The monomer–dimer gas on a three-dimensional net with coordination 6 and 7

The infinite net has sites A, B and C in each cell (r₁,r₂,r₃). The bonds are A–B, A–B(1,0,0), A–B(0,−1,0), A–B(0,0,−1), A–C, A–C(0,0,−1), A–C(−1,0,−1), B–C, B–C(0,1,0), B–C(0,1,−1) and their translates, where a bare letter means cell 0. Dimers cover bonds, no two sharing a site, with activity z = 1/2. Bound the pressure p = lim (ln Z)/N per site.

Bounds are rounded outwards (lower ones down, upper ones up). Gaps and percentages come from the printed numbers.

By Heilmann–Lieb the matching polynomial's roots are real, with squares x ≤ 4(7 − 1) = 24. So p is the mean of g(x) = ½ ln(1 + (1/2)x), whose derivatives alternate in sign. By Godsil, ⟨xᵏ⟩ counts closed walks of length 2k on the tree of self-avoiding paths.

From A, the paths of 1, 2, … steps number 7, 39, 214, 1158, 6234, and the closed walks of 2, 4, … steps 7, 7² + 4×6 + 3×5 = 88, 7³ + 2×7×39 + 4×6² + 3×5² + 214 = 1322, then 21702 and 375842.
From B, the paths of 1, 2, … steps number 7, 39, 214, 1158, 6224, and the closed walks of 2, 4, … steps 7, 7² + 4×6 + 3×5 = 88, 7³ + 2×7×39 + 4×6² + 3×5² + 214 = 1322, then 21702 and 375842.
From C, the paths of 1, 2, … steps number 6, 36, 196, 1064, 5742, and the closed walks of 2, 4, … steps 6, 6² + 6×6 = 72, 6³ + 2×6×36 + 6×6² + 196 = 1060, then 17212 and 296076.
With four rings of 3 bonds per cell, the mean first departs from that on the tree of all non-reversing paths at k = 3: 3728/3 − 6×4/3 = 3704/3.

For k = 0, 1, …, the moments mₖ = ⟨xᵏ⟩ begin 1, 20/3, 248/3, 3704/3, 60616/3, 1047760/3, 18784544/3, 115233568. The means of (24 − x)xᵏ begin 52/3, 232/3, 2248/3, 28280/3, 407024/3, 6361696/3.

A Gauss, Radau or Lobatto rule replaces the spectrum by a few weighted nodes with the same moments up to order K, fixing none, one or both ends of x's range as nodes. The others are the roots of a polynomial that is orthogonal under the weight which vanishes at those ends. The rule integrates a Hermite interpolant of g, whose remainder has one sign, so rules with a node at 0 give lower bounds and the others upper bounds.
K = 1: Lobatto gives (13/18) g(0) + (5/18) g(24), so p ≥ 0.356.
   Gauss gives g(20/3), so p ≤ 0.734.
K = 2: Radau gives (43/93) g(0) + (50/93) g(62/5), so p ≥ 0.530.
   Radau gives (338/381) g(58/13) + (43/381) g(24) ≈ 0.520 + 0.145, so p ≤ 0.665.
K = 3: Lobatto gives (219/562) g(0) + 0.5577 g(281/29) + (131/2490) g(24) ≈ 0 + 0.492 + 0.067, so p ≥ 0.559.
   Gauss, from the roots of 43x² − 769x + 1572, gives 0.6727 g(2.354) + 0.3273 g(15.53) ≈ 0.262 + 0.355, so p ≤ 0.617.
K = 4: Radau, from the roots of 393x² − 9179x + 41036, gives 0.3005 g(0) + 0.4826 g(6.025) + 0.2169 g(17.33) ≈ 0 + 0.335 + 0.246, so p ≥ 0.581.
   Radau, from the roots of 1971x² − 29657x + 47108, gives 0.5996 g(1.805) + 0.3742 g(13.24) + 0.02620 g(24) ≈ 0.193 + 0.380 + 0.034, so p ≤ 0.607.
K = 5: Lobatto, from the roots of 23554x² − 482127x + 1800493, gives 0.2678 g(0) + 0.4545 g(4.914) + 0.2642 g(15.55) + 0.01349 g(24) ≈ 0 + 0.282 + 0.287 + 0.017, so p ≥ 0.586.
   Gauss, from the roots of 18496x³ − 532833x² + 3734627x − 3686380, gives 0.49076 g(1.1765) + 0.3567 g(9.182) + 0.1525 g(18.45) ≈ 0.114 + 0.307 + 0.177, so p ≤ 0.598.
K = 6: Radau, from the roots of 921595x³ − 31546866x² + 302808058x − 705510462, gives 0.2223 g(0) + 0.39317 g(3.4370) + 0.27231 g(11.611) + 0.11226 g(19.183) ≈ 0 + 0.19660 + 0.26111 + 0.13247, so p ≥ 0.5901.
   Radau, from the roots of 8680391x³ − 225000786x² + 1375574198x − 1131017394, gives 0.448750 g(0.9705) + 0.350717 g(7.8521) + 0.193495 g(17.10) + 0.00703777 g(24) ≈ 0.08876 + 0.27962 + 0.21831 + 0.00903, so p ≤ 0.5958.

Gaps are relative to the last row's midpoint, p ≈ 0.593, and K = 9 is skipped.
K | p ≥ | p ≤ | gap/p
6 | 0.5901 | 0.5958 | 0.96%
7 | 0.5911 | 0.5939 | 0.47%
8 | 0.5920 | 0.5934 | 0.24%
10 | 0.59251 | 0.59284 | 0.056%
These rules and 10 exact moments took 2 s. The Mayer series begins 5/3 − 31/6 + 463/18 − 7577/48 ≈ −135.6, with growing terms. At K = 8, knowing only x ≤ 48 gives p ≤ 0.5937, and having no ceiling p ≤ 0.5939, which multiply the gap by 1.2 and 1.4.

The covered share of the sites is ρ = ⟨zx/(1 + zx)⟩. Its derivatives in x alternate too, and the rules without the top node are Padé approximants. These are the first few.
ρ ≤ 20z/(3 + 20z) ≤ 0.7693
ρ ≥ 100z/(15 + 186z) ≥ 0.4629
ρ ≤ (860z + 4716z²)/(129 + 2307z + 4716z²) ≤ 0.6537
ρ ≥ (7860z + 86116z²)/(1179 + 27537z + 123108z²) ≥ 0.5567
ρ ≤ (369920z + 6069652z² + 11059140z³)/(55488 + 1598499z + 11203881z² + 11059140z³) ≤ 0.6123
K = 10 gives 0.5922 ≤ ρ ≤ 0.5945. The Bethe approximation, which ignores rings, gives p ≈ 0.59374, and that lies 0.15% of p above the upper bound.